Bose–Bose mixture on the edge-centred honeycomb lattice at filling 1/4 + 1/4

Each site of the infinite edge-centred honeycomb lattice (A sites at the corners of hexagons and B sites on their edges) holds any number of bosons a and b, with n = n_a + n_b. An A site (2/5 of all) has 3 neighbours, and a B site has 2 neighbours.
H = −Σ_⟨ij⟩ K_ij + Σ u_i, with K_ij = a_i†a_j + ½b_i†b_j + h.c. and u = 5n_a(n_a − 1) + 5n_b(n_b − 1) + 20n_a n_b.
Bound e, the lowest energy per site at mean density ⟨n_a⟩ = 1/4 and ⟨n_b⟩ = 1/4.

Bounds and percentage ranges are rounded outwards (lower ends down, upper ends up). Gaps and other percentages come from the printed numbers.

Anderson's bound writes H as a sum of overlapping cluster Hamiltonians h, each at least its lowest level. A chemical potential handles the density: replacing u by v = u + 0.8n_a − 0.4n_b shifts e by 0.1. Each h conserves N = Σ n, so small N can be diagonalized (levels at or near the minimum are rounded down, to certified floors). For the tail of large N, h is bounded by a sum of one-site floors, since K_ij ≤ κ_i + κ_j with κ = n_a + ½n_b, and minimizing over the composition gives u ≥ 5n² − 5n. Of the coefficients of n_a and n_b, the lower is used for n.
A bond, from A to B, has h = −K₁₂ + (1/3)v₁ + ½v₂. On |0, ab⟩, |b, a⟩, |a, b⟩, |ab, 0⟩ it is [10.2, −1/2, −1, 0; −1/2, 4/15, 0, −1; −1, 0, 1/15, −1/2; 0, −1, −1/2, 6.8]. For N = 0…2 the lowest levels, with their (N_a, N_b), are 0, −0.6689 (1, 0), −0.568 (0, 2). For whole n the floor is (5/3)n² − 2.4n ≥ 3n − 62/15 on A and 2.5n² − 3.2n ≥ 3n − 3.7 on B, so h ≥ 3N − 47/6, which is at least 1.1666 from N = 3 on. So e ≥ −0.1 + 1.2 × (−0.6689) ≥ −0.903.

For the star of bonds around an A site, let h be u + 1.22n_a + 0.21n_b at the centre, plus the mean of 1.5u + 1.83n_a + 0.315n_b − 3K over its 3 neighbours. For N = 0…4 the lowest levels, with their (N_a, N_b), are 0, −0.844 (1, 0), −0.8469 (0, 2), −0.686 (0, 3), 0.079 (0, 4). For whole n the floor is 5n² − 6.78n ≥ 5n − 6.78 on the centre and 2.5n² − 2.895n ≥ 5n − 5.79 on each of 3 tips, so h ≥ 5N − 24.15, which is at least 0.85 from N = 5 on. The stars add up to H with u replaced by u + 1.22n_a + 0.21n_b, so e ≥ −0.3575 + 0.4 × (−0.8469) ≥ −0.697.

Trial states bound e from above. The best Gutzwiller product of one-site states that was found without phase separation has probabilities P(0), P(1), … ≈ 0.495, 0.497, 0.008, <0.001, … with |⟨a⟩| = 0.43 and |⟨b⟩| = 0.39 on A, and 0.512, 0.484, 0.004, <0.001, … with |⟨a⟩| = 0.39 and |⟨b⟩| = 0.40 on B. From its unrounded amplitudes, on-site energy 0.0671 and hopping −0.587 give e ≤ −0.519. Products of clusters of 2 and 1 sites, holding 1/3 of the bonds, give −0.542. Those of 4 and 2 sites, holding 7/12 of the bonds, give −0.562. Separating the species, each at density 1/2, in a cluster product, gives 1/2 × (−0.8014) + 1/2 × (−0.3666), or e ≤ −0.584.

In the table, a cluster's bonds first have equal weights within a class, each with its share of its ends. Then each u, n_a, n_b and bond gets its own weight. The chemical potential is optimized for every entry. Sectors up to the listed N (lower for a row's smaller clusters) are certified one by one, on symmetric states, which hold the lowest level by Perron–Frobenius. A double star is a bond and every bond that touches it. Gaps from the reweighted bounds to −0.584 are relative to T = 0.665, the size of the hopping energy in the phase-separated state.
clusters | sites | N ≤ | states in the largest sector | e ≥ (equal) | e ≥ (reweighted) | gap | seconds
bonds | 2 | 18 | 100 | −0.903 | −0.903 | 48% | 1
pairs of adjacent bonds | 3, 3 | 5 | 32 | −0.743 | −0.729 | 22% | 0.4
stars | 4, 3 | 6 | 86 | −0.712 | −0.696 | 17% | 0.5
double stars | 5 | 8 | 2692 | −0.692 | −0.678 | 14% | 3

Once averaged over the lattice's symmetries, a state has the same ⟨n⟩, ⟨u⟩ and ⟨K⟩ throughout each class, and reweighting exploits that. The optimum of the equally weighted double stars has these uncertified averages:
part | averages | its best share of the class's u or K
α: 1 B site of degree 2 | ⟨n⟩ = 0.50, ⟨u⟩ = 0.041 | 0.51
β: 1 A site of degree 3 | ⟨n⟩ = 0.54, ⟨u⟩ = 0.092 | 0.90
γ: 2 B sites of degree 1 | ⟨n⟩ = 0.46, ⟨u⟩ = 0.033 | 0.49
δ: 1 A site of degree 1 | ⟨n⟩ = 0.50, ⟨u⟩ = 0.041 | 0.10
1 bond α–β | ⟨K⟩ = 0.55 | 0.37
2 bonds β–γ | ⟨K⟩ = 0.62 | 0.50
1 bond α–δ | ⟨K⟩ = 0.70 | 0.13
After reweighting, ⟨u⟩ = 0.042 on B sites, ⟨u⟩ = 0.094 on A sites and ⟨K⟩ = 0.62 on bonds. Leaving the weights of n, of u or of the bonds unoptimized gives −0.683, −0.681 or −0.689. With all weights free, also making equivalent sites agree on every P(n) up to n = 4 adds nothing visible. At the reweighted optimum (−0.678) the 5-site cluster has N = 2 and 3 with weights 0.50 and 0.50. Thus −0.678 ≤ e ≤ −0.584, and the Gutzwiller bound is too high by 9.7% to 24% of T.

With the hopping scaled by s, using reweighted double stars:
s | e ≥ | Gutzwiller e ≤
1/4 | −0.156 | −0.117
1/2 | −0.322 | −0.242
3/4 | −0.496 | −0.377
5/4 | −0.866 | −0.670
3/2 | −1.059 | −0.828
2 | −1.458 | −1.162
As e is concave in s, the true hopping energy at s = 1 is at least (−1.458 + 0.584)/1 = −0.874 and at most (−0.584 + 0.156)/0.75 < −0.570.